Certified bond orders and spin correlations of a C₁₀H₁₀ hydrocarbon with one octagon in the Hubbard model

The molecule is C₁₀H₁₀, with the SMILES C=CC1=CC=CC=CC=C1. Its 10 carbons, numbered in that order, have one π orbital each, and the 10 bonds are 1–2–…–10 and 3–10. The Hamiltonian is H = −t Σ hᵢⱼ + U Σ nᵢ↑nᵢ↓, where hᵢⱼ = Σσ (c†ᵢσ cⱼσ + h.c.) hops along a bond. Here t = 1 and U = 2, so energies are in units of t.

Consider the lowest state of this finite lattice model with 10 π electrons and total spin S = Sᶻ = 0, or the equal mixture if there are several. We bound its expectation values of 11 local operators X, such as h₁₂, n₁↑n₁↓ and S₁·S₂. A bond's order is ⟨hᵢⱼ⟩/2.

Bounds are rounded outwards (lower ones down, upper ones up, after a tiny safety margin that can shift even round values). Ratios and percentages come from the printed numbers.

The Hückel levels are ±2.117, ±1.640, ±1.414, ±0.911 and 0 (twice), so 10 free electrons leave an open shell, with two in the two orbitals at 0. A Lanczos vector of spin 0 over 63,504 determinants shows that the lowest singlet has ⟨H⟩ ≤ −8.2201, against −7.6300 for the best determinant found, a correlation energy of 0.5901. So that singlet's ⟨X⟩ lies between the least and greatest values over all moments that obey its ceiling on ⟨H⟩, make ⟨A†B⟩ a positive semidefinite matrix, and have ⟨A†Z⟩ = 0 for Z = Σnᵢ − 10 and the total Sᶻ and S⁺. They are also invariant under spin rotations, particle–hole conjugation and the symmetry (4↔10, 5↔9, 6↔8). A and B run over 1, cᵢσ, nᵢ, nᵢ↑nᵢ↓, cᵢ↑cᵢ↓ and the spins Sᵢ and the families below, together with adjoints, spin-rotated images and i ↔ j.

level | added | moments | ⟨H⟩ ≥ | room under the ceiling | room/correlation energy | seconds for all X
1 | nᵢ↓cᵢ↑ on the 10 atoms | 166 | −8.8573 | 0.6372 | 108% | 2.6
2 | Sᶻᵢcⱼ↑ + S⁻ᵢcⱼ↓ on the 10 bonds; Sᶻᵢcₖ↑ + S⁻ᵢcₖ↓ on the 11 pairs i, k two bonds apart | 523 | −8.4140 | 0.1939 | 33% | 9.5
3 | c†ⱼ↓cᵢ↑cᵢ↓ on the 10 bonds; nᵢcⱼ↑ on the 10 bonds; c†ᵢσ cⱼσ′ and cᵢσ cⱼσ′ on the 10 bonds | 1243 | −8.3863 | 0.1662 | 28% | 52
4 | stationarity conditions, ⟨[H, A†B]⟩ = 0, true of any eigenstate, for A and B of the form cᵢ↑ or nᵢ↓cᵢ↑ | 1243 | −8.3821 | 0.1620 | 27% | 58

Each end of each interval on ⟨X⟩ has its own verified certificate.

X | level 1 | level 2 | level 3 | level 4 | symmetry-averaged trial state
h₁₂ | [0.33, 2.00] | [0.93, 1.91] | [1.002, 1.902] | [1.213, 1.709] | 1.584
h₂₃ | [−0.14, 1.74] | [0.31, 1.44] | [0.334, 1.382] | [0.578, 1.139] | 0.867
h₃₄ | [0.31, 1.39] | [0.67, 1.28] | [0.716, 1.261] | [0.856, 1.154] | 1.019
h₄₅ | [0.41, 1.77] | [0.79, 1.54] | [0.828, 1.501] | [0.975, 1.369] | 1.183
h₅₆ | [0.35, 1.71] | [0.73, 1.47] | [0.772, 1.442] | [0.923, 1.287] | 1.116
h₁₂ − h₂₃ | [−1.17, 2.03] | [−0.40, 1.52] | [−0.277, 1.490] | [0.100, 1.121] | 0.717
n₁↑n₁↓ | [0.00, 0.41] | [0.04, 0.25] | [0.051, 0.243] | [0.101, 0.174] | 0.137
n₃↑n₃↓ | [0.02, 0.40] | [0.092, 0.268] | [0.098, 0.263] | [0.148, 0.229] | 0.176
S₁·S₂ | [−0.72, 0.72] | [−0.60, −0.15] | [−0.587, −0.196] | [−0.481, −0.273] | −0.423
S₂·S₃ | [−0.68, 0.68] | [−0.37, 0.07] | [−0.340, 0.050] | [−0.254, 0.011] | −0.124
S₄·S₆ | [−0.65, 0.65] | [−0.051, 0.142] | [−0.034, 0.139] | [−0.022, 0.130] | 0.073

Level 4 proves that bond 1–2 has a higher order than 2–3. No level proves that the spins on atoms 4 and 6 are ferromagnetically correlated, as in the trial state. Subtracting level 4's intervals of h₁₂ and h₂₃ would give [0.074, 1.131], 1.04 times as wide as bounding the difference itself. Stationarity narrows the intervals by 12% for S₄·S₆ up to 62% for n₁↑n₁↓.

A worse trial state raises the ceiling. At level 3 the interval for h₂₃ then grows like this:

ceiling raised by | room | interval | width/√room
0 | 0.1662 | [0.334, 1.382] | 2.6
0.2 | 0.3662 | [0.071, 1.586] | 2.5
0.5 | 0.6662 | [−0.207, 1.766] | 2.4
2 | 2.1662 | [−1.073, 2.001] | 2.1

From the first row to the third, the width goes as the room to the power 0.46, near the ½ expected if the least energy at fixed ⟨X⟩ is quadratic in ⟨X⟩.